Anisotropic Rabi model with a Stark term: which of two sectors lies lower

A doublet (σz = ±1, σ₊ = σ₋† = |↑⟩⟨↓|) couples to an untruncated oscillator a. In units of a's quantum,
H = a†a + σz − 0.5σz a†a + 0.2(aσ₊ + a†σ₋) + (a†σ₊ + aσ₋).
E₁ is the lowest energy among the states that H connects to |0,↓⟩ (no quanta), and E₂ the same for |0,↑⟩. Enclose E₂ − E₁.

Bounds are rounded outwards (lower ones down, upper ones up), and pivots are rounded down. Gaps come from the printed numbers.

First sector. aσ₊ annihilates |0,↓⟩, and a†σ₊ and a†σ₋ alternately generate |0,↓⟩, |1,↑⟩, |2,↓⟩, |3,↑⟩, |4,↓⟩, …. In this chain d(n) = ⟨n|H|n⟩ and β(n) = ⟨n−1|H|n⟩², counting sites from 0.
|2j,↓⟩: d(2j) = 2j − 1 + 0.5(2j) = 3j − 1, β(2j) = 0.04(2j).
|2j+1,↑⟩: d(2j+1) = (2j+1) + 1 − 0.5(2j+1) = j + 1.5, β(2j+1) = 2j+1.
Thus d = −1, 1.5, 2, 2.5, 5, 3.5, 8, 4.5, … and β = 0, 1, 0.08, 3, 0.16, 5, 0.24, 7, ….

Second sector. aσ₋ annihilates |0,↑⟩, and a†σ₋ and a†σ₊ alternately generate |0,↑⟩, |1,↓⟩, |2,↑⟩, |3,↓⟩, |4,↑⟩, ….
|2j,↑⟩: d(2j) = 2j + 1 − 0.5(2j) = j + 1, β(2j) = 2j.
|2j+1,↓⟩: d(2j+1) = (2j+1) − 1 + 0.5(2j+1) = 3j + 0.5, β(2j+1) = 0.04(2j+1).
Thus d = 1, 0.5, 2, 3.5, 3, 6.5, 4, 9.5, … and β = 0, 0.04, 2, 0.12, 4, 0.2, 6, 0.28, ….

In the first sector, ψ = (50, −18, 2, −1) has Σψ² = 2829 and Σdψ² = −2500 + 486 + 8 + 2.5 = −2003.5, and the links subtract 2(900√1 + 36√0.08 + 2√3) ≥ 1827.2, so ⟨H⟩ ≤ (−2003.5 − 1827.2)/2829 ≤ −1.354. For any weight q > 0, a link can lower the energy by at most qψ(n)² + (β/q)ψ(n−1)², by a completed square. So H ≥ diag R, with R(n) = d(n) − q(n) − β(n+1)/q(n+1) and q(0) = 0. In the second sector, q(2j) = 0.4(2j) and q(2j+1) = 0.4(2j+1) give
R(2j) = j + 1 − 0.4(2j) − 0.1 = 0.2j + 0.9,
R(2j+1) = 3j + 0.5 − 0.4(2j+1) − 2.5 = 2.2j − 2.4.
Beyond site 3, R(n) ≥ R(4) = 1.3 ≥ x = −0.396, so there the pivots of H − x, eliminated inwards by p(n) = d(n) − x − β(n+1)/p(n+1), are at least q(n). From q(4) = 1.6, rounding down:
p(3): 3.896 − 4/1.6 → 1.396
p(2): 2.396 − 0.12/1.396 → 2.31
p(1): 0.896 − 2/2.31 → 0.03
p(0): 1.396 − 0.04/0.03 → 0.062
All are positive, so E₂ ≥ −0.396 > −1.354 ≥ E₁.

Conversely, for E₂, ψ = (3, −20, 12, −1) has Σψ² = 554 and Σdψ² = 9 + 200 + 288 + 3.5 = 500.5, and the links subtract 2(60√0.04 + 240√2 + 12√0.12) ≥ 711.13, so ⟨H⟩ ≤ (500.5 − 711.13)/554 ≤ −0.38. For E₁, q(2j) = 0.4(2j) and q(2j+1) = 0.4(2j+1) give
R(2j) = 3j − 1 − 0.4(2j) − 2.5 = 2.2j − 3.5,
R(2j+1) = j + 1.5 − 0.4(2j+1) − 0.1 = 0.2j + 1.
Beyond site 3, R(n) ≥ R(4) = 0.9 ≥ x = −1.356, and from q(4) = 1.6:
p(3): 3.856 − 0.16/1.6 → 3.756
p(2): 3.356 − 3/3.756 → 2.557
p(1): 2.856 − 0.08/2.557 → 2.824
p(0): 0.356 − 1/2.824 → 0.001
Hence 0.958 ≤ E₂ − E₁ ≤ −0.38 + 1.356 = 0.976.

With more digits, and the two gaps' sum relative to the splitting of about 0.970:
last site kept | E₁ | E₂ | both gaps/splitting | decided | time
1 | [−1.363, −1.350] | [−2.02, 0.43] | 2.5 | no | 6 ms
2 | [−1.3613, −1.3534] | [−0.399, −0.372] | 0.036 | yes | 7 ms
3 | [−1.354242, −1.354213] | [−0.395, −0.380] | 0.015 | yes | 6 ms
4 | [−1.3542250, −1.3542204] | [−0.38399, −0.38382] | 1.8e-4 | yes | 7 ms
5 | [−1.354221803, −1.354221768] | [−0.383893, −0.383867] | 2.7e-5 | yes | 6 ms
So 0.970328 ≤ E₂ − E₁ ≤ 0.970355 from the last row, against 1.5 without the coupling. The last row's upper states have ⟨a†a⟩ ≈ 0.115 and ⟨σz⟩ ≈ −0.777, against ⟨a†a⟩ ≈ 1.26 and ⟨σz⟩ ≈ −0.443 (uncertified).

With the couplings scaled by λ:
λ | E₂ − E₁
0.25 | [1.44, 1.45]
0.5 | [1.30, 1.31]
0.75 | [1.13, 1.14]
1 | [0.970, 0.971]
1.25 | [0.807, 0.808]
1.5 | [0.650, 0.651]
2 | [0.350, 0.351]